Raising a lower bound one three-body moment at a time: 5 electrons in 6 orbitals of H₂B···H···CH₂CH₃ with H1 1.21 Å from B and 1.79 Å from C5

The reacting complex H₂B···H···CH₂CH₃, with H1 1.21 Å from B and 1.79 Å from C5, in a straight line. Bond lengths in Å: B–H3 1.17. We keep 5 electrons in 6 localized ROHF/6-31G orbitals of the doublet, and freeze the other 20. Filled in the mean field: 1 = σ(H1–B), 2 = σ(B–H3). Half filled: 3 = sp(C5). Empty: 4 = p(B), 5 = σ*(B–H3), 6 = σ*(H1–B).

Let a_p and b_p remove an up and a down electron from orbital p, and E_pq = a_p†a_q + b_p†b_q. Then H = Σ h_pq E_pq + ½ Σ (pq|rs) (E_pq E_rs − δ_qr E_ps) is defined by these rounded integrals, with h_pq = h_qp and (pq|rs) = (qp|rs) = (rs|pq). Any others are set to zero. That can drop small repulsion integrals. With that and the rounding, this H is only a model of the active space. Energies are in millihartree.
h11 = −2123, h22 = −2019, h33 = −1327, h44 = −1617, h55 = −1228, h66 = −1290, h12 = −93, h13 = 82, h15 = −40, h16 = −34, h23 = 12, h25 = −81, h26 = 62, h35 = 21, h36 = −137, h56 = 58
(11|11) = 608, (11|22) = 324, (11|33) = 319, (11|44) = 396, (11|55) = 349, (11|66) = 580, (22|22) = 631, (22|33) = 181, (22|44) = 407, (22|55) = 588, (22|66) = 346, (33|33) = 551, (33|44) = 208, (33|55) = 189, (33|66) = 322, (44|44) = 481, (44|55) = 416, (44|66) = 402, (55|55) = 591, (55|66) = 366, (66|66) = 596
(13|13) = 37, (14|14) = 32, (15|15) = 18, (16|16) = 138, (24|24) = 34, (25|25) = 141, (26|26) = 17, (36|36) = 33, (45|45) = 28, (46|46) = 26, (56|56) = 19
(11|13) = −57, (11|16) = 80, (11|25) = 65, (11|26) = −29, (11|36) = 34, (22|13) = −47, (22|15) = 28, (22|16) = −57, (22|25) = −58, (22|36) = 47, (33|13) = 65, (33|16) = 44, (33|23) = −15, (33|25) = 21, (33|36) = −70, (44|13) = −58, (44|16) = −59, (44|25) = 72, (44|36) = 53, (55|13) = −52, (55|15) = 20, (55|16) = −58, (55|25) = −59, (55|36) = 50, (66|13) = −47, (66|16) = 90, (66|25) = 67, (66|26) = −23, (66|36) = 31
(13|16) = 20, (13|36) = −27, (14|24) = 17, (14|46) = −25, (15|56) = −15, (16|25) = −16, (16|36) = −22, (24|45) = 28, (24|46) = −15, (26|56) = 15

E₀ is the lowest energy of this finite-basis H for N↑ = 3 up and N↓ = 2 down electrons. Write u_p = a_p†a_p and d_p = b_p†b_p for the occupations. ⟨H⟩ is linear in the moments, the expectation values of normal-ordered products, which make up the reduced density matrices (RDMs). As H is real, we can take the state to be real, so that a product and its adjoint have the same moment. Minimizing ⟨H⟩ over all values of the moments that meet a chosen set of necessary conditions is a semidefinite program, and gives a lower bound (the variational 2-RDM method, or bootstrap).

The N-representability conditions that we impose are:
- Sum rules: ⟨(N↑ − 3)X⟩ = ⟨(N↓ − 2)X⟩ = 0, where X is 1, a_p†a_q or b_p†b_q.
- Products of occupations have the moments of some probability distribution over determinants. Any other moment has the box bounds ±0.5.
- The square O†O has ⟨O†O⟩ ≥ 0 for every real combination O of the operators in a chosen basis, so that their moment matrix ⟨A†B⟩ is positive semidefinite. It has a block for each way of changing N↑ and N↓: a†a (with b†b and 1), a†b, b†a, aa, ba, bb, a†a†, a†b†, b†b†, a, b, a† and b†. Complete blocks give the P (pair), Q (hole pair) and G (particle–hole) conditions.

This H is small enough to diagonalize, so we do that first. To make a trial state, we take the main kets of the exact lowest state, and optimize and round their amplitudes. This trial state, which we don't normalize, gives an upper bound. In its kets, pq creates the singlet pair a_p†b_q† + a_q†b_p†, pp creates a_p†b_p†, and a lone p creates a_p†.
ψ = 500|11 22 3⟩ − 43|11 55 3⟩ − 41|22 66 3⟩ − 19|22 36 1⟩ − 14|11 44 3⟩ − 13|22 44 3⟩ − 12|11 22 5⟩ + 9|12 44 3⟩ + 9|22 33 6⟩ − 8|15 22 3⟩ − 8|22 33 1⟩ − 8|22 66 1⟩ − 4|11 25 3⟩ − 4|16 22 3⟩ + 4|55 66 3⟩ − 3|11 26 3⟩ − 3|11 66 3⟩ − 3|12 66 3⟩ − 3|13 22 5⟩ + 3|16 25 3⟩ − 3|22 55 3⟩ + 2|11 36 2⟩ − 2|11 44 2⟩ + 2|11 56 3⟩ − 2|12 55 3⟩ + 2|26 44 3⟩ − |15 44 3⟩ − |16 22 5⟩ + |22 56 3⟩ + |22 66 5⟩ + |36 55 1⟩ + |44 55 3⟩ + |44 66 3⟩
Its energy is U ≈ −6143.281, and its correlation energy, counted from its first ket, is 30. The orbitals hold 1.98, 1.98, 1.00, 0.00, 0.02 and 0.02 electrons. By the gap we mean U minus the lower bound, and by a gain or loss a rise or fall of the lower bound.

Let T be a product that moves one or two electrons, and let Π project on a pattern of occupations of some spin orbitals that T leaves alone, its spectators. The Cauchy–Schwarz inequality gives |⟨ΠT⟩| ≤ √(⟨ΠT†T⟩⟨ΠTT†⟩), which is the condition from a 2×2 moment matrix. For T = a1†a2, say, T†T = u2(1 − u1) and TT† = u1(1 − u2). So the right side has the probabilities of the determinants that ΠT acts on and leads to, and our distribution gives both. With one spectator for a T that moves two electrons, or two for a T that moves one, the left sides for all the patterns share a single new three-body moment z: the average of T times the spectators' occupations. Each confines z to an interval, and if the intervals don't meet, the minimizer is ruled out.

We start with these operators in the basis:
Complete blocks: a†a, a†b, b†a
The bound is then −6155.53.

At each step we add one three-body moment with its inequalities. A candidate's conflict is the highest lower end of its intervals minus the lowest upper end, which is never positive in a true state. We work it out for every new moment whose patterns can all occur. Where it is positive, we shortlist the moments with the largest conflicts, the best by a cheap score that uses ψ, and a few at random. We try each candidate by solving again, and keep the best. Those that we show or work through are picked afterwards: the winner, and a random sample of the others. Choices are made before rounding, and ties or very near ties are broken arbitrarily. Gains, losses and computed bounds follow from the rounded gaps, so a very small gain or loss shows as zero. Moments, matrix entries, weights and other diagnostics are each rounded from unrounded values, so they can disagree in the last digits, or show as zero when small. Numbers are computed in floating point unless they are called proved. Proved bounds are rounded outwards, and the windows between them come from the printed numbers, as do percentages. By the minimizer we mean the optimal moments, taken near their analytic centre if they aren't unique.

Step 1. The gap is 12.25. We try 19 candidates, and show 7.
The off-diagonal moments that lower the minimizer's energy most, relative to ψ, are ⟨a2†b2†b5a5⟩ = −0.102 (−0.085 in ψ; coefficient 282 in ⟨H⟩, counting every term with this moment), ⟨a2†b2†b4a4⟩ = −0.09 (−0.03 in ψ; coefficient 68 in ⟨H⟩), ⟨a1†b1†b4a4⟩ = −0.09 (−0.03 in ψ; coefficient 64 in ⟨H⟩) and ⟨a1†b1†b6a6⟩ = −0.095 (−0.081 in ψ; coefficient 276 in ⟨H⟩).
The minimizer's likeliest determinants have these probabilities (and in ψ): u1u2u3d1d2 0.98 (0.98), u3u5u6d4d6 0.0027 (0.0000), u3u5u6d4d5 0.0021 (0.0000), u3u4u5d5d6 0.0019 (0.0000), u3u4u6d5d6 0.0016 (0.0000), u1u2u6d2d3 0.0016 (0.0014), u1u2u4d2d3 0.0013 (0.0000).
(a) Take T = a2†b2†b5a5 and z = ⟨u1T⟩. The minimizer has ⟨T⟩ = −0.102 (−0.085 in ψ; coefficient 282 in ⟨H⟩).
For u1 = 1, |z| ≤ √(0.00204 × 0.98) = 0.045.
For u1 = 0, |⟨T⟩ − z| ≤ √(0.0049 × 0.0011) = 0.002, so −0.104 ≤ z ≤ −0.100.
The conflict is 0.055, and adding z gains 2.89.
(b) Take T = a2†b2†b5a5 and z = ⟨u4T⟩. The minimizer has ⟨T⟩ = −0.102 (−0.085 in ψ; coefficient 282 in ⟨H⟩).
For u4 = 1, |z| ≤ √(0.0038 × 0.0033) = 0.004.
For u4 = 0, |⟨T⟩ − z| ≤ √(0.00319 × 0.98) = 0.056, so −0.158 ≤ z ≤ −0.046.
The conflict is 0.042, and adding z gains 1.87.
Other candidates:
T | spectators | conflict | gain
a5†a6 | u3, d3 | 0.00086 | 0.02
a1†b1†b4a4 | u6 | 0.077 | 1.45
a1†b1†b5a5 | u2 | 0.086 | 1.82
a2†b2†b4a4 | u1 | 0.080 | 1.52
a2†b2†b5a5 | d1 | 0.071 | 3.83
We keep T = a2†b2†b5a5 with spectator d1.

Step 2. The gap is 8.42. We try 16 candidates, and show 10.
(a) Take T = a1†b1†b4a4 and z = ⟨d2T⟩. The minimizer has ⟨T⟩ = −0.091 (−0.03 in ψ; coefficient 64 in ⟨H⟩).
For d2 = 1, |z| ≤ √(0.00100 × 0.97) = 0.031.
For d2 = 0, |⟨T⟩ − z| ≤ √(0.0048 × 0.0060) = 0.005, so −0.096 ≤ z ≤ −0.086.
The conflict is 0.055, and adding z gains 1.42.
(b) Take T = a1†b5†b2a2 and z = ⟨u5T⟩. The minimizer has ⟨T⟩ = −0.00162 (−0.0008 in ψ; coefficient 0 in ⟨H⟩).
For u5 = 1, |z| ≤ √(0 × 0.0073) = 0.00000.
For u5 = 0, |⟨T⟩ − z| ≤ √(0.00265 × 0.000371) = 0.00099, so −0.00261 ≤ z ≤ −0.00063.
The conflict is 0.00063, and adding z gains 0.01.
Other candidates:
T | spectators | conflict | gain
a1†b1†b4a4 | u2 | 0.085 | 1.09
a1†b1†b4a4 | u6 | 0.071 | 1.61
a1†b1†b6a6 | u2 | 0.032 | 0.97
a1†b1†b6a6 | d2 | 0.054 | 1.60
a2†b2†b4a4 | d6 | 0.053 | 0.83
a2†b2†b6a6 | u1 | 0.067 | 1.04
a2†b2†b6a6 | d1 | 0.065 | 1.37
a5†b5†b1a6 | d3 | 0.00087 | 0.03
We keep T = a1†b1†b4a4 with spectator u6.

Step 3. The gap is 6.81. We try 15 candidates, and show 8.
Off the diagonal, the energy is lowered most by ⟨a1†b1†b6a6⟩ = −0.090 (−0.081 in ψ; coefficient 276 in ⟨H⟩), ⟨a2†b2†b4a4⟩ = −0.06 (−0.03 in ψ; coefficient 68 in ⟨H⟩), ⟨b2†b6⟩ = −0.027 (−0.010 in ψ; coefficient 124 in ⟨H⟩) and ⟨a2†b2†b6a6⟩ = −0.06 (−0.01 in ψ; coefficient 34 in ⟨H⟩).
(a) Take T = a1†b1†b6a6 and z = ⟨u4T⟩. The minimizer has ⟨T⟩ = −0.090 (−0.081 in ψ; coefficient 276 in ⟨H⟩).
For u4 = 1, |z| ≤ √(0.0032 × 0.0032) = 0.003.
For u4 = 0, |⟨T⟩ − z| ≤ √(0.00330 × 0.98) = 0.057, so −0.147 ≤ z ≤ −0.033.
The conflict is 0.030, and adding z gains 0.74.
(b) Take T = a2†b2†b6a6 and z = ⟨d1T⟩. The minimizer has ⟨T⟩ = −0.058 (−0.01 in ψ; coefficient 34 in ⟨H⟩).
For d1 = 1, |z| ≤ √(0 × 0.97) = 0.000.
For d1 = 0, |⟨T⟩ − z| ≤ √(0.0019 × 0.0017) = 0.002, so −0.060 ≤ z ≤ −0.056.
The conflict is 0.056, and adding z gains 1.07.
Other candidates:
T | spectators | conflict | gain
a1†b1†b6a6 | d4 | 0.026 | 0.60
a2†b2†b4a4 | u1 | 0.047 | 0.43
a2†b2†b4a4 | d1 | 0.059 | 0.61
a2†b2†b4a4 | d3 | 0.0077 | 0.03
a2†b2†b6a6 | u1 | 0.057 | 0.58
a2†b2†b6a6 | d4 | 0.057 | 0.52
We keep T = a2†b2†b6a6 with spectator d1.

Step 4. The gap is 5.74. We try 19 candidates, and show 10.
The minimizer's likeliest determinants have these probabilities (and in ψ): u1u2u3d1d2 0.97 (0.98), u1u3u5d1d5 0.0057 (0.0072), u2u3u6d2d6 0.0043 (0.0066), u2u3u4d4d6 0.0020 (0.0000), u1u2u4d1d2 0.0015 (0.0000), u1u2u4d2d3 0.0014 (0.0000), u1u4u5d1d5 0.0013 (0.0000).
(a) Take T = b2†b6 and z = ⟨u4d1T⟩. The minimizer has ⟨T⟩ = −0.027 (−0.010 in ψ; coefficient 124 in ⟨H⟩), ⟨u4T⟩ = −0.002 (−0.0001 in ψ; coefficient 0 in ⟨H⟩) and ⟨d1T⟩ = −0.027 (−0.010 in ψ; coefficient −58 in ⟨H⟩).
For u4 = 1 and d1 = 1, |z| ≤ √(0.00031 × 0.0015) = 0.001.
For u4 = 1 and d1 = 0, |⟨u4T⟩ − z| ≤ √(0.0039 × 0.0031) = 0.003, so −0.005 ≤ z ≤ 0.001.
For u4 = 0 and d1 = 1, |⟨d1T⟩ − z| ≤ √(0.0000063 × 0.97) = 0.002, so −0.029 ≤ z ≤ −0.025.
For u4 = 0 and d1 = 0, |⟨T⟩ − ⟨u4T⟩ − ⟨d1T⟩ + z| ≤ √(0.00035 × 0.0019) = 0.001, so −0.003 ≤ z ≤ −0.001.
The conflict is 0.024, and adding z gains 0.11.
(b) Take T = a2†b2†b4a4 and z = ⟨d1T⟩. The minimizer has ⟨T⟩ = −0.060 (−0.028 in ψ; coefficient 68 in ⟨H⟩).
For d1 = 1, |z| ≤ √(0 × 0.97) = 0.000.
For d1 = 0, |⟨T⟩ − z| ≤ √(0.0022 × 0.0068) = 0.004, so −0.064 ≤ z ≤ −0.056.
The conflict is 0.056, and adding z gains 0.56.
Other candidates:
T | spectators | conflict | gain
a3†a5 | d4, d5 | 0.032 | 0.09
a1†b1†b5a5 | u2 | 0.034 | 0.43
a1†b1†b5a5 | d2 | 0.033 | 0.47
a1†b1†b5a5 | d4 | 0.034 | 0.30
a1†b1†b6a6 | u4 | 0.018 | 0.39
a1†b1†b6a6 | d4 | 0.019 | 0.40
b2†b6 | u2, d1 | 0.027 | 0.18
a2†b2†b4a4 | u1 | 0.037 | 0.34
We keep T = a2†b2†b4a4 with spectator d1.

Step 5. The gap is 5.18. We try 20 candidates, and show 7.
Off the diagonal, the energy is lowered most by ⟨b2†b6⟩ = −0.026 (−0.010 in ψ; coefficient 124 in ⟨H⟩), ⟨a2†b2†b5a5⟩ = −0.091 (−0.085 in ψ; coefficient 282 in ⟨H⟩), ⟨a1†b1†b6a6⟩ = −0.087 (−0.081 in ψ; coefficient 276 in ⟨H⟩) and ⟨a1†b1†b4a4⟩ = −0.049 (−0.026 in ψ; coefficient 64 in ⟨H⟩).
(a) Take T = a1†b1†b6a6 and z = ⟨d2T⟩. The minimizer has ⟨T⟩ = −0.087 (−0.081 in ψ; coefficient 276 in ⟨H⟩).
For d2 = 1, |z| ≤ √(0.00400 × 0.97) = 0.062.
For d2 = 0, |⟨T⟩ − z| ≤ √(0.0021 × 0.0090) = 0.004, so −0.091 ≤ z ≤ −0.083.
The conflict is 0.021, and adding z gains 0.37.
(b) Take T = b2†b6 and z = ⟨u4u6T⟩. The minimizer has ⟨T⟩ = −0.026 (−0.010 in ψ; coefficient 124 in ⟨H⟩), ⟨u4T⟩ = −0.002 (−0.0001 in ψ; coefficient 0 in ⟨H⟩) and ⟨u6T⟩ = 0.001 (0.0000 in ψ; coefficient −46 in ⟨H⟩).
For u4 = 1 and u6 = 1, |z| ≤ √(0.0010 × 0.00070) = 0.001.
For u4 = 1 and u6 = 0, |⟨u4T⟩ − z| ≤ √(0.0020 × 0.0033) = 0.003, so −0.005 ≤ z ≤ 0.001.
For u4 = 0 and u6 = 1, |⟨u6T⟩ − z| ≤ √(0.0013 × 0.0027) = 0.002, so −0.001 ≤ z ≤ 0.003.
For u4 = 0 and u6 = 0, |⟨T⟩ − ⟨u4T⟩ − ⟨u6T⟩ + z| ≤ √(0 × 0.97) = 0.000, so 0.025 ≤ z ≤ 0.025.
The conflict is 0.024, and adding z gains 0.03.
Other candidates:
T | spectators | conflict | gain
a3†a5 | u6, d2 | 0.034 | 0.16
a3†a5 | d2, d4 | 0.034 | 0.12
b2†b6 | u1, u6 | 0.027 | 0.04
b2†b6 | u2, d1 | 0.026 | 0.17
b2†b6 | u6, d4 | 0.027 | 0.03
We keep T = a1†b1†b6a6 with spectator d2.

Step 6. The gap is 4.81. We try 16 candidates, and show 9.
(a) Take T = a3†a5 and z = ⟨u4d1T⟩. The minimizer has ⟨T⟩ = −0.032 (−0.024 in ψ; coefficient 42 in ⟨H⟩), ⟨u4T⟩ = 0.000 (0.00000 in ψ; coefficient 0 in ⟨H⟩) and ⟨d1T⟩ = −0.031 (−0.023 in ψ; coefficient 0 in ⟨H⟩).
For u4 = 1 and d1 = 1, |z| ≤ √(0.00090 × 0.0016) = 0.001.
For u4 = 1 and d1 = 0, |⟨u4T⟩ − z| ≤ √(0.0000049 × 0.0024) = 0.000, so 0.000 ≤ z ≤ 0.000.
For u4 = 0 and d1 = 1, |⟨d1T⟩ − z| ≤ √(0.0000022 × 0.97) = 0.001, so −0.032 ≤ z ≤ −0.030.
For u4 = 0 and d1 = 0, |⟨T⟩ − ⟨u4T⟩ − ⟨d1T⟩ + z| ≤ √(0.00078 × 0.0080) = 0.002, so −0.001 ≤ z ≤ 0.003.
The conflict is 0.030, and adding z gains 0.16.
(b) Take T = a3†a5 and z = ⟨u6d2T⟩. The minimizer has ⟨T⟩ = −0.032 (−0.024 in ψ; coefficient 42 in ⟨H⟩), ⟨u6T⟩ = 0.000 (−0.00014 in ψ; coefficient 0 in ⟨H⟩) and ⟨d2T⟩ = −0.032 (−0.024 in ψ; coefficient 0 in ⟨H⟩).
For u6 = 1 and d2 = 1, |z| ≤ √(0.00018 × 0.0072) = 0.001.
For u6 = 1 and d2 = 0, |⟨u6T⟩ − z| ≤ √(0.00046 × 0.00067) = 0.001, so −0.001 ≤ z ≤ 0.001.
For u6 = 0 and d2 = 1, |⟨d2T⟩ − z| ≤ √(0 × 0.97) = 0.000, so −0.032 ≤ z ≤ −0.032.
For u6 = 0 and d2 = 0, |⟨T⟩ − ⟨u6T⟩ − ⟨d2T⟩ + z| ≤ √(0.0010 × 0.0032) = 0.002, so −0.002 ≤ z ≤ 0.002.
The conflict is 0.031, and adding z gains 0.14.
Other candidates:
T | spectators | conflict | gain
a3†a5 | u2, d2 | 0.032 | 0.17
a3†a5 | u2, d4 | 0.031 | 0.13
a3†a5 | u4, d4 | 0.030 | 0.11
a3†a5 | d2, d4 | 0.032 | 0.13
a1†b1†b5a5 | u2 | 0.031 | 0.40
b2†b6 | u2, d1 | 0.020 | 0.11
b2†b6 | u6, d1 | 0.020 | 0.11
We keep T = a1†b1†b5a5 with spectator u2.

Step 7. The gap is 4.41. We try 16 candidates, and show 9.
Off the diagonal, the energy is lowered most by ⟨a2†b2†b5a5⟩ = −0.090 (−0.085 in ψ; coefficient 282 in ⟨H⟩), ⟨a1†b1†b6a6⟩ = −0.086 (−0.081 in ψ; coefficient 276 in ⟨H⟩), ⟨a2†b2†b4a4⟩ = −0.046 (−0.028 in ψ; coefficient 68 in ⟨H⟩) and ⟨b2†b6⟩ = −0.020 (−0.010 in ψ; coefficient 124 in ⟨H⟩).
The minimizer's likeliest determinants have these probabilities (and in ψ): u1u2u3d1d2 0.97 (0.98), u2u3u6d2d6 0.0067 (0.0066), u1u3u5d1d5 0.0064 (0.0072), u1u2u4d1d2 0.0016 (0.0000), u1u2u6d2d3 0.0016 (0.0014), u1u3u4d1d4 0.0013 (0.0008), u1u2u4d2d3 0.0011 (0.0000).
(a) Take T = b1†b5 and z = ⟨u4u6T⟩. The minimizer has ⟨T⟩ = −0.022 (−0.016 in ψ; coefficient −80 in ⟨H⟩), ⟨u4T⟩ = 0.001 (0.0001 in ψ; coefficient 0 in ⟨H⟩) and ⟨u6T⟩ = 0.000 (−0.00002 in ψ; coefficient 0 in ⟨H⟩).
For u4 = 1 and u6 = 1, |z| ≤ √(0.00041 × 0.00020) = 0.000.
For u4 = 1 and u6 = 0, |⟨u4T⟩ − z| ≤ √(0.00067 × 0.0037) = 0.002, so −0.001 ≤ z ≤ 0.003.
For u4 = 0 and u6 = 1, |⟨u6T⟩ − z| ≤ √(0.00027 × 0.0000023) = 0.000, so 0.000 ≤ z ≤ 0.000.
For u4 = 0 and u6 = 0, |⟨T⟩ − ⟨u4T⟩ − ⟨u6T⟩ + z| ≤ √(0 × 0.97) = 0.000, so 0.023 ≤ z ≤ 0.023.
The conflict is 0.023, and adding z gains 0.05.
(b) Take T = b2†b6 and z = ⟨u5d1T⟩. The minimizer has ⟨T⟩ = −0.020 (−0.010 in ψ; coefficient 124 in ⟨H⟩), ⟨u5T⟩ = 0.000 (0.0000 in ψ; coefficient 0 in ⟨H⟩) and ⟨d1T⟩ = −0.020 (−0.010 in ψ; coefficient −58 in ⟨H⟩).
For u5 = 1 and d1 = 1, |z| ≤ √(0.00020 × 0) = 0.000.
For u5 = 1 and d1 = 0, |⟨u5T⟩ − z| ≤ √(0.00034 × 0.00042) = 0.000, so 0.000 ≤ z ≤ 0.000.
For u5 = 0 and d1 = 1, |⟨d1T⟩ − z| ≤ √(0 × 0.97) = 0.000, so −0.020 ≤ z ≤ −0.020.
For u5 = 0 and d1 = 0, |⟨T⟩ − ⟨u5T⟩ − ⟨d1T⟩ + z| ≤ √(0.0014 × 0.0034) = 0.002, so −0.002 ≤ z ≤ 0.002.
The conflict is 0.020, and adding z gains 0.03.
Other candidates:
T | spectators | conflict | gain
a1†a5 | u2, u4 | 0.00033 | 0.00
a3†a5 | u6, d2 | 0.030 | 0.13
a3†a5 | d1, d2 | 0.030 | 0.19
b1†b3 | u4, u6 | 0.020 | 0.01
b1†b5 | u4, d2 | 0.023 | 0.11
b2†b6 | u2, d1 | 0.020 | 0.11
b2†b6 | u6, d1 | 0.020 | 0.11
We keep T = a3†a5 with spectators d1 and d2.

Step 8. The gap is 4.22. We try 15 candidates, and show 7.
(a) Take T = b1†b5 and z = ⟨u1u4T⟩. The minimizer has ⟨T⟩ = −0.021 (−0.016 in ψ; coefficient −80 in ⟨H⟩), ⟨u1T⟩ = −0.022 (−0.016 in ψ; coefficient 0 in ⟨H⟩) and ⟨u4T⟩ = 0.001 (0.0001 in ψ; coefficient 0 in ⟨H⟩).
For u1 = 1 and u4 = 1, |z| ≤ √(0.00018 × 0.0024) = 0.001.
For u1 = 1 and u4 = 0, |⟨u1T⟩ − z| ≤ √(0 × 0.97) = 0.000, so −0.022 ≤ z ≤ −0.022.
For u1 = 0 and u4 = 1, |⟨u4T⟩ − z| ≤ √(0.00090 × 0.00079) = 0.001, so 0.000 ≤ z ≤ 0.002.
For u1 = 0 and u4 = 0, |⟨T⟩ − ⟨u1T⟩ − ⟨u4T⟩ + z| ≤ √(0.00026 × 0) = 0.000, so 0.000 ≤ z ≤ 0.000.
The conflict is 0.022, and adding z gains 0.05.
(b) Take T = b1†b5 and z = ⟨u4d2T⟩. The minimizer has ⟨T⟩ = −0.021 (−0.016 in ψ; coefficient −80 in ⟨H⟩), ⟨u4T⟩ = 0.001 (0.0001 in ψ; coefficient 0 in ⟨H⟩) and ⟨d2T⟩ = −0.022 (−0.016 in ψ; coefficient 56 in ⟨H⟩).
For u4 = 1 and d2 = 1, |z| ≤ √(0.00011 × 0.0011) = 0.000.
For u4 = 1 and d2 = 0, |⟨u4T⟩ − z| ≤ √(0.0010 × 0.0020) = 0.001, so 0.000 ≤ z ≤ 0.002.
For u4 = 0 and d2 = 1, |⟨d2T⟩ − z| ≤ √(0 × 0.97) = 0.000, so −0.022 ≤ z ≤ −0.022.
For u4 = 0 and d2 = 0, |⟨T⟩ − ⟨u4T⟩ − ⟨d2T⟩ + z| ≤ √(0.00026 × 0.0000038) = 0.000, so 0.000 ≤ z ≤ 0.000.
The conflict is 0.022, and adding z gains 0.10.
Other candidates:
T | spectators | conflict | gain
b1†b5 | u2, u6 | 0.022 | 0.06
b1†b5 | u4, u5 | 0.022 | 0.05
b1†b5 | u4, u6 | 0.022 | 0.05
b2†b6 | u6, d1 | 0.020 | 0.10
a5†b2†b6a6 | d4 | 0.0014 | 0.02
We keep T = b1†b5 with spectators u4 and d2.

Step 9. The gap is 4.12. We try 18 candidates, and show 9.
Off the diagonal, the energy is lowered most by ⟨a2†b2†b5a5⟩ = −0.090 (−0.085 in ψ; coefficient 282 in ⟨H⟩), ⟨a1†b1†b6a6⟩ = −0.086 (−0.081 in ψ; coefficient 276 in ⟨H⟩), ⟨b2†b6⟩ = −0.020 (−0.010 in ψ; coefficient 124 in ⟨H⟩) and ⟨a1†b1†b4a4⟩ = −0.044 (−0.026 in ψ; coefficient 64 in ⟨H⟩).
(a) Take T = b2†b6 and z = ⟨u6d1T⟩. The minimizer has ⟨T⟩ = −0.020 (−0.010 in ψ; coefficient 124 in ⟨H⟩), ⟨u6T⟩ = 0.001 (0.0000 in ψ; coefficient −46 in ⟨H⟩) and ⟨d1T⟩ = −0.020 (−0.010 in ψ; coefficient −58 in ⟨H⟩).
For u6 = 1 and d1 = 1, |z| ≤ √(0.00018 × 0) = 0.000.
For u6 = 1 and d1 = 0, |⟨u6T⟩ − z| ≤ √(0.00019 × 0.0019) = 0.001, so 0.000 ≤ z ≤ 0.002.
For u6 = 0 and d1 = 1, |⟨d1T⟩ − z| ≤ √(0 × 0.98) = 0.000, so −0.020 ≤ z ≤ −0.020.
For u6 = 0 and d1 = 0, |⟨T⟩ − ⟨u6T⟩ − ⟨d1T⟩ + z| ≤ √(0.0015 × 0.0019) = 0.002, so −0.001 ≤ z ≤ 0.003.
The conflict is 0.020, and adding z gains 0.11.
(b) Take T = a2†b5†b2a6 and z = ⟨u4T⟩. The minimizer has ⟨T⟩ = 0.00025 (0.00006 in ψ; coefficient 0 in ⟨H⟩).
For u4 = 1, |z| ≤ √(0.00052 × 0) = 0.00000.
For u4 = 0, |⟨T⟩ − z| ≤ √(0.000041 × 0) = 0.00000, so 0.00025 ≤ z ≤ 0.00025.
The conflict is 0.00025, and adding z gains 0.01.
Other candidates:
T | spectators | conflict | gain
b1†b3 | u1, u3 | 0.019 | 0.01
b1†b3 | u4, u6 | 0.019 | 0.01
b1†b5 | u1, u2 | 0.017 | 0.03
a1†b1†b6a5 | u2 | 0.0032 | 0.00
b2†b6 | u1, d1 | 0.017 | 0.06
b2†b6 | u2, d1 | 0.020 | 0.11
b3†b6 | u3, u6 | 0.0011 | 0.02
We keep T = b2†b6 with spectators u6 and d1.

Step 10. The gap is 4.01. We try 17 candidates, and show 10.
The minimizer's likeliest determinants have these probabilities (and in ψ): u1u2u3d1d2 0.97 (0.98), u1u3u5d1d5 0.0068 (0.0072), u2u3u6d2d6 0.0067 (0.0066), u1u2u6d2d3 0.0013 (0.0014), u1u3u4d1d4 0.0012 (0.0008), u1u2u4d2d3 0.0011 (0.0000), u2u3u4d4d6 0.0008 (0.0000).
(a) Take T = b1†b5 and z = ⟨u6d4T⟩. The minimizer has ⟨T⟩ = −0.0163 (−0.0155 in ψ; coefficient −80 in ⟨H⟩), ⟨u6T⟩ = −0.0002 (−0.00002 in ψ; coefficient 0 in ⟨H⟩) and ⟨d4T⟩ = 0.0006 (0.0001 in ψ; coefficient 0 in ⟨H⟩).
For u6 = 1 and d4 = 1, |z| ≤ √(0.00055 × 0.0000048) = 0.0001.
For u6 = 1 and d4 = 0, |⟨u6T⟩ − z| ≤ √(0.00042 × 0.00017) = 0.0003, so −0.0005 ≤ z ≤ 0.0001.
For u6 = 0 and d4 = 1, |⟨d4T⟩ − z| ≤ √(0.00040 × 0.0017) = 0.0008, so −0.0002 ≤ z ≤ 0.0014.
For u6 = 0 and d4 = 0, |⟨T⟩ − ⟨u6T⟩ − ⟨d4T⟩ + z| ≤ √(0.00000038 × 0.98) = 0.0006, so 0.0161 ≤ z ≤ 0.0173.
The conflict is 0.0160, and adding z gains 0.03.
(b) Take T = a1†b1†b4a4 and z = ⟨d2T⟩. The minimizer has ⟨T⟩ = −0.043 (−0.026 in ψ; coefficient 64 in ⟨H⟩).
For d2 = 1, |z| ≤ √(0.00023 × 0.97) = 0.015.
For d2 = 0, |⟨T⟩ − z| ≤ √(0.0024 × 0.0068) = 0.004, so −0.047 ≤ z ≤ −0.039.
The conflict is 0.024, and adding z gains 0.13.
Other candidates:
T | spectators | conflict | gain
b1†b3 | u3, u4 | 0.019 | 0.01
b1†b5 | u2, u3 | 0.016 | 0.03
b1†b5 | u2, u6 | 0.017 | 0.03
b1†b5 | u4, u6 | 0.017 | 0.02
a3†b1†b6a6 | u1 | 0.019 | 0.06
b3†b6 | u3, d1 | 0.00036 | 0.00
a4†b4†b3a6 | d2 | 0.00068 | 0.00
a1†b6†b2a5 | u6 | 0.00027 | 0.00
We keep T = a1†b1†b4a4 with spectator d2.

Step 11. The gap is 3.88. We try 21 candidates, and show 11.
Off the diagonal, the energy is lowered most by ⟨a2†b2†b5a5⟩ = −0.090 (−0.085 in ψ; coefficient 282 in ⟨H⟩), ⟨a1†b1†b6a6⟩ = −0.086 (−0.081 in ψ; coefficient 276 in ⟨H⟩), ⟨a2†a6⟩ = −0.015 (−0.006 in ψ; coefficient 124 in ⟨H⟩) and ⟨a2†b2†b4a4⟩ = −0.042 (−0.028 in ψ; coefficient 68 in ⟨H⟩).
(a) Take T = a1†a5 and z = ⟨d2d3T⟩. The minimizer has ⟨T⟩ = −0.0148 (−0.010 in ψ; coefficient −80 in ⟨H⟩), ⟨d2T⟩ = −0.0155 (−0.010 in ψ; coefficient 56 in ⟨H⟩) and ⟨d3T⟩ = 0.0000 (0.000000 in ψ; coefficient 0 in ⟨H⟩).
For d2 = 1 and d3 = 1, |z| ≤ √(0 × 0.0023) = 0.0000.
For d2 = 1 and d3 = 0, |⟨d2T⟩ − z| ≤ √(0 × 0.97) = 0.0000, so −0.0155 ≤ z ≤ −0.0155.
For d2 = 0 and d3 = 1, |⟨d3T⟩ − z| ≤ √(0.00025 × 0.00062) = 0.0004, so −0.0004 ≤ z ≤ 0.0004.
For d2 = 0 and d3 = 0, |⟨T⟩ − ⟨d2T⟩ − ⟨d3T⟩ + z| ≤ √(0.00162 × 0.0022) = 0.0019, so −0.0026 ≤ z ≤ 0.0012.
The conflict is 0.0155, and adding z gains 0.01.
(b) Take T = b1†b2†b6b5 and z = ⟨u6T⟩. The minimizer has ⟨T⟩ = −0.0081 (−0.0059 in ψ; coefficient 32 in ⟨H⟩).
For u6 = 1, |z| ≤ √(0 × 0.00000014) = 0.0000.
For u6 = 0, |⟨T⟩ − z| ≤ √(0 × 0.97) = 0.0000, so −0.0081 ≤ z ≤ −0.0081.
The conflict is 0.0081, and adding z gains 0.00.
Other candidates:
T | spectators | conflict | gain
a1†a5 | u2, d5 | 0.016 | 0.02
a1†a5 | d2, d4 | 0.016 | 0.01
b1†b5 | u2, u6 | 0.016 | 0.02
b1†b5 | u6, d2 | 0.016 | 0.03
a1†b1†b3a6 | u3 | 0.020 | 0.02
a3†b1†b6a6 | u1 | 0.018 | 0.06
a3†b1†b6a6 | u4 | 0.018 | 0.02
a3†b2†b4a4 | u6 | 0.021 | 0.00
a4†b4†b5a5 | d2 | 0.0016 | 0.02
We keep T = a3†b1†b6a6 with spectator u1.

Step 12. The gap is 3.82. We try 21 candidates, and show 8.
(a) Take T = a3†a5 and z = ⟨u4d1T⟩. The minimizer has ⟨T⟩ = −0.0268 (−0.0238 in ψ; coefficient 42 in ⟨H⟩), ⟨u4T⟩ = −0.0005 (0.0000 in ψ; coefficient 0 in ⟨H⟩) and ⟨d1T⟩ = −0.0261 (−0.0235 in ψ; coefficient 0 in ⟨H⟩).
For u4 = 1 and d1 = 1, |z| ≤ √(0.00098 × 0.0016) = 0.0013.
For u4 = 1 and d1 = 0, |⟨u4T⟩ − z| ≤ √(0.00012 × 0.0028) = 0.0006, so −0.0011 ≤ z ≤ 0.0001.
For u4 = 0 and d1 = 1, |⟨d1T⟩ − z| ≤ √(0.000177 × 0.973) = 0.0131, so −0.0392 ≤ z ≤ −0.0130.
For u4 = 0 and d1 = 0, |⟨T⟩ − ⟨u4T⟩ − ⟨d1T⟩ + z| ≤ √(0.00054 × 0.0077) = 0.0020, so −0.0018 ≤ z ≤ 0.0022.
The conflict is 0.0119, and adding z gains 0.02.
(b) Take T = a1†b1†b3a6 and z = ⟨d2T⟩. The minimizer has ⟨T⟩ = −0.0215 (−0.018 in ψ; coefficient 40 in ⟨H⟩).
For d2 = 1, |z| ≤ √(0 × 0.97) = 0.0000.
For d2 = 0, |⟨T⟩ − z| ≤ √(0.00080 × 0.0083) = 0.0026, so −0.0241 ≤ z ≤ −0.0189.
The conflict is 0.0189, and adding z gains 0.04.
Other candidates:
T | spectators | conflict | gain
a1†a5 | u2, d5 | 0.016 | 0.02
a1†a5 | d2, d4 | 0.016 | 0.02
a1†b1†b3a6 | u3 | 0.020 | 0.03
a3†b2†b4a4 | d1 | 0.021 | 0.01
a2†b5†b1a6 | d4 | 0.00065 | 0.03
a1†b6†b1a2 | d2 | 0.00031 | 0.01
We keep T = a1†b1†b3a6 with spectator d2.

Step 13. The gap is 3.78. We try 21 candidates, and show 8.
Off the diagonal, the energy is lowered most by ⟨a2†b2†b5a5⟩ = −0.090 (−0.085 in ψ; coefficient 282 in ⟨H⟩), ⟨a1†b1†b6a6⟩ = −0.086 (−0.081 in ψ; coefficient 276 in ⟨H⟩), ⟨a2†b2†b4a4⟩ = −0.042 (−0.028 in ψ; coefficient 68 in ⟨H⟩) and ⟨a2†a6⟩ = −0.013 (−0.006 in ψ; coefficient 124 in ⟨H⟩).
The minimizer's likeliest determinants have these probabilities (and in ψ): u1u2u3d1d2 0.97 (0.98), u1u3u5d1d5 0.0066 (0.0072), u2u3u6d2d6 0.0066 (0.0066), u1u2u4d2d3 0.0014 (0.0000), u1u3u4d1d4 0.0012 (0.0008), u1u2u4d1d2 0.0011 (0.0000), u3u4u5d1d5 0.0009 (0.0000).
Take T = b1†b5 and z = ⟨u6d2T⟩. The minimizer has ⟨T⟩ = −0.0161 (−0.0155 in ψ; coefficient −80 in ⟨H⟩), ⟨u6T⟩ = −0.0002 (−0.00002 in ψ; coefficient 0 in ⟨H⟩) and ⟨d2T⟩ = −0.0166 (−0.0157 in ψ; coefficient 56 in ⟨H⟩).
For u6 = 1 and d2 = 1, |z| ≤ √(0.00028 × 0.00000019) = 0.0000.
For u6 = 1 and d2 = 0, |⟨u6T⟩ − z| ≤ √(0.00031 × 0.00016) = 0.0002, so −0.0004 ≤ z ≤ 0.0000.
For u6 = 0 and d2 = 1, |⟨d2T⟩ − z| ≤ √(0.0000000083 × 0.97) = 0.0001, so −0.0167 ≤ z ≤ −0.0165.
For u6 = 0 and d2 = 0, |⟨T⟩ − ⟨u6T⟩ − ⟨d2T⟩ + z| ≤ √(0.00061 × 0.0020) = 0.0011, so −0.0018 ≤ z ≤ 0.0004.
The conflict is 0.0165, and adding z gains 0.04.
Other candidates:
T | spectators | conflict | gain
a1†a5 | u2, u6 | 0.016 | 0.03
a1†a5 | d4, d5 | 0.016 | 0.01
b1†b5 | u2, u3 | 0.016 | 0.02
b1†b5 | u6, d4 | 0.016 | 0.03
a1†b1†b5a2 | u6 | 0.00079 | 0.01
a3†b1†b4a4 | u6 | 0.017 | 0.01
a3†b2†b4a4 | d3 | 0.022 | 0.01
We keep T = b1†b5 with spectators u6 and d2.

Step 14. The gap is 3.74. We try 21 candidates, and show 10.
(a) Take T = a1†a5 and z = ⟨u2d2T⟩. The minimizer has ⟨T⟩ = −0.0145 (−0.010 in ψ; coefficient −80 in ⟨H⟩), ⟨u2T⟩ = −0.0153 (−0.010 in ψ; coefficient 56 in ⟨H⟩) and ⟨d2T⟩ = −0.0152 (−0.010 in ψ; coefficient 56 in ⟨H⟩).
For u2 = 1 and d2 = 1, |z| ≤ √(0 × 0.98) = 0.0000.
For u2 = 1 and d2 = 0, |⟨u2T⟩ − z| ≤ √(0.00029 × 0.0013) = 0.0006, so −0.0159 ≤ z ≤ −0.0147.
For u2 = 0 and d2 = 1, |⟨d2T⟩ − z| ≤ √(0 × 0.00011) = 0.0000, so −0.0152 ≤ z ≤ −0.0152.
For u2 = 0 and d2 = 0, |⟨T⟩ − ⟨u2T⟩ − ⟨d2T⟩ + z| ≤ √(0.0014 × 0.0013) = 0.0013, so −0.0173 ≤ z ≤ −0.0147.
The conflict is 0.0152, and adding z gains 0.02.
(b) Take T = a1†a5 and z = ⟨u6d2T⟩. The minimizer has ⟨T⟩ = −0.0145 (−0.010 in ψ; coefficient −80 in ⟨H⟩), ⟨u6T⟩ = 0.0000 (0.00000 in ψ; coefficient 0 in ⟨H⟩) and ⟨d2T⟩ = −0.0152 (−0.010 in ψ; coefficient 56 in ⟨H⟩).
For u6 = 1 and d2 = 1, |z| ≤ √(0 × 0.00052) = 0.0000.
For u6 = 1 and d2 = 0, |⟨u6T⟩ − z| ≤ √(0.00029 × 0.0010) = 0.0005, so −0.0005 ≤ z ≤ 0.0005.
For u6 = 0 and d2 = 1, |⟨d2T⟩ − z| ≤ √(0 × 0.98) = 0.0000, so −0.0152 ≤ z ≤ −0.0152.
For u6 = 0 and d2 = 0, |⟨T⟩ − ⟨u6T⟩ − ⟨d2T⟩ + z| ≤ √(0.00144 × 0.0016) = 0.0015, so −0.0022 ≤ z ≤ 0.0008.
The conflict is 0.0152, and adding z gains 0.01.
Other candidates:
T | spectators | conflict | gain
a1†a5 | u2, u6 | 0.015 | 0.02
a1†a5 | u2, d5 | 0.015 | 0.01
a1†a5 | d2, d3 | 0.015 | 0.00
a1†a5 | d2, d6 | 0.015 | 0.01
a1†b1†b5a5 | d2 | 0.017 | 0.07
a3†b2†b4a4 | d1 | 0.021 | 0.01
b5†b6 | u1, u5 | 0.0010 | 0.01
a1†b6†b1a2 | u3 | 0.00033 | 0.00
We keep T = a1†b1†b5a5 with spectator d2.

Step 15. The gap is 3.67. We try 20 candidates, and show 6.
Off the diagonal, the energy is lowered most by ⟨a2†b2†b5a5⟩ = −0.090 (−0.085 in ψ; coefficient 282 in ⟨H⟩), ⟨a1†b1†b6a6⟩ = −0.085 (−0.081 in ψ; coefficient 276 in ⟨H⟩), ⟨a2†b2†b4a4⟩ = −0.041 (−0.028 in ψ; coefficient 68 in ⟨H⟩) and ⟨a2†a6⟩ = −0.013 (−0.006 in ψ; coefficient 124 in ⟨H⟩).
(a) Take T = a1†a5 and z = ⟨d1d2T⟩. The minimizer has ⟨T⟩ = −0.0162 (−0.010 in ψ; coefficient −80 in ⟨H⟩), ⟨d1T⟩ = −0.0162 (−0.010 in ψ; coefficient 0 in ⟨H⟩) and ⟨d2T⟩ = −0.0170 (−0.010 in ψ; coefficient 56 in ⟨H⟩).
For d1 = 1 and d2 = 1, |z| ≤ √(0 × 0.97) = 0.0000.
For d1 = 1 and d2 = 0, |⟨d1T⟩ − z| ≤ √(0.0014 × 0.00092) = 0.0011, so −0.0173 ≤ z ≤ −0.0151.
For d1 = 0 and d2 = 1, |⟨d2T⟩ − z| ≤ √(0.00018 × 0.0024) = 0.0007, so −0.0177 ≤ z ≤ −0.0163.
For d1 = 0 and d2 = 0, |⟨T⟩ − ⟨d1T⟩ − ⟨d2T⟩ + z| ≤ √(0.00010 × 0.0016) = 0.0004, so −0.0174 ≤ z ≤ −0.0166.
The conflict is 0.0166, and adding z gains 0.05.
(b) Take T = a3†b2†b4a4 and z = ⟨u6T⟩. The minimizer has ⟨T⟩ = 0.023 (0.004 in ψ; coefficient 0 in ⟨H⟩).
For u6 = 1, |z| ≤ √(0.00023 × 0.0067) = 0.001.
For u6 = 0, |⟨T⟩ − z| ≤ √(0 × 0.97) = 0.000, so 0.023 ≤ z ≤ 0.023.
The conflict is 0.022, and adding z gains 0.01.
Other candidates:
T | spectators | conflict | gain
a1†a2 | u4, d1 | 0.0017 | 0.04
a1†a3 | u2, u5 | 0.00045 | 0.01
a1†a5 | u4, d5 | 0.017 | 0.02
a2†a6 | u1, u3 | 0.012 | 0.02
We keep T = a1†a5 with spectators d1 and d2.

With 15 three-body moments, the bound is −6146.90 and the gap is 3.62. We stop here to keep the program small. This is what each of the earlier moments is now worth:
T | spectators | gain when added | loss if removed now
a2†b2†b5a5 | d1 | 3.83 | 0.98
a1†b1†b4a4 | u6 | 1.61 | 0.06
a2†b2†b6a6 | d1 | 1.07 | 0.81
a2†b2†b4a4 | d1 | 0.56 | 0.50
a1†b1†b6a6 | d2 | 0.37 | 0.45
a1†b1†b5a5 | u2 | 0.40 | 0.02
a3†a5 | d1, d2 | 0.19 | 0.15
b1†b5 | u4, d2 | 0.10 | 0.03
b2†b6 | u6, d1 | 0.11 | 0.11
a1†b1†b4a4 | d2 | 0.13 | 0.17
a3†b1†b6a6 | u1 | 0.06 | 0.07
a1†b1†b3a6 | d2 | 0.04 | 0.03
b1†b5 | u6, d2 | 0.04 | 0.02
a1†b1†b5a5 | d2 | 0.07 | 0.09
For comparison, complete P, Q and G conditions with our distribution over determinants but none of these inequalities would leave a gap of 1.984. Adding the T1 and T2 conditions as well, ⟨O†O + OO†⟩ ≥ 0 for every cubic O, would leave 0.118.

The sum-of-squares certificate for the conditions that we chose, rounded to rational numbers and verified in exact arithmetic, proves E₀ ≥ −6146.90.

With the trial state, we have proved −6146.90 ≤ E₀ ≤ −6143.28, a window of 3.62, or 12% of ψ's correlation energy. Our earlier diagonalization gave E₀ ≈ −6143.39, so the lower bound is off by 3.51 and the upper by 0.11.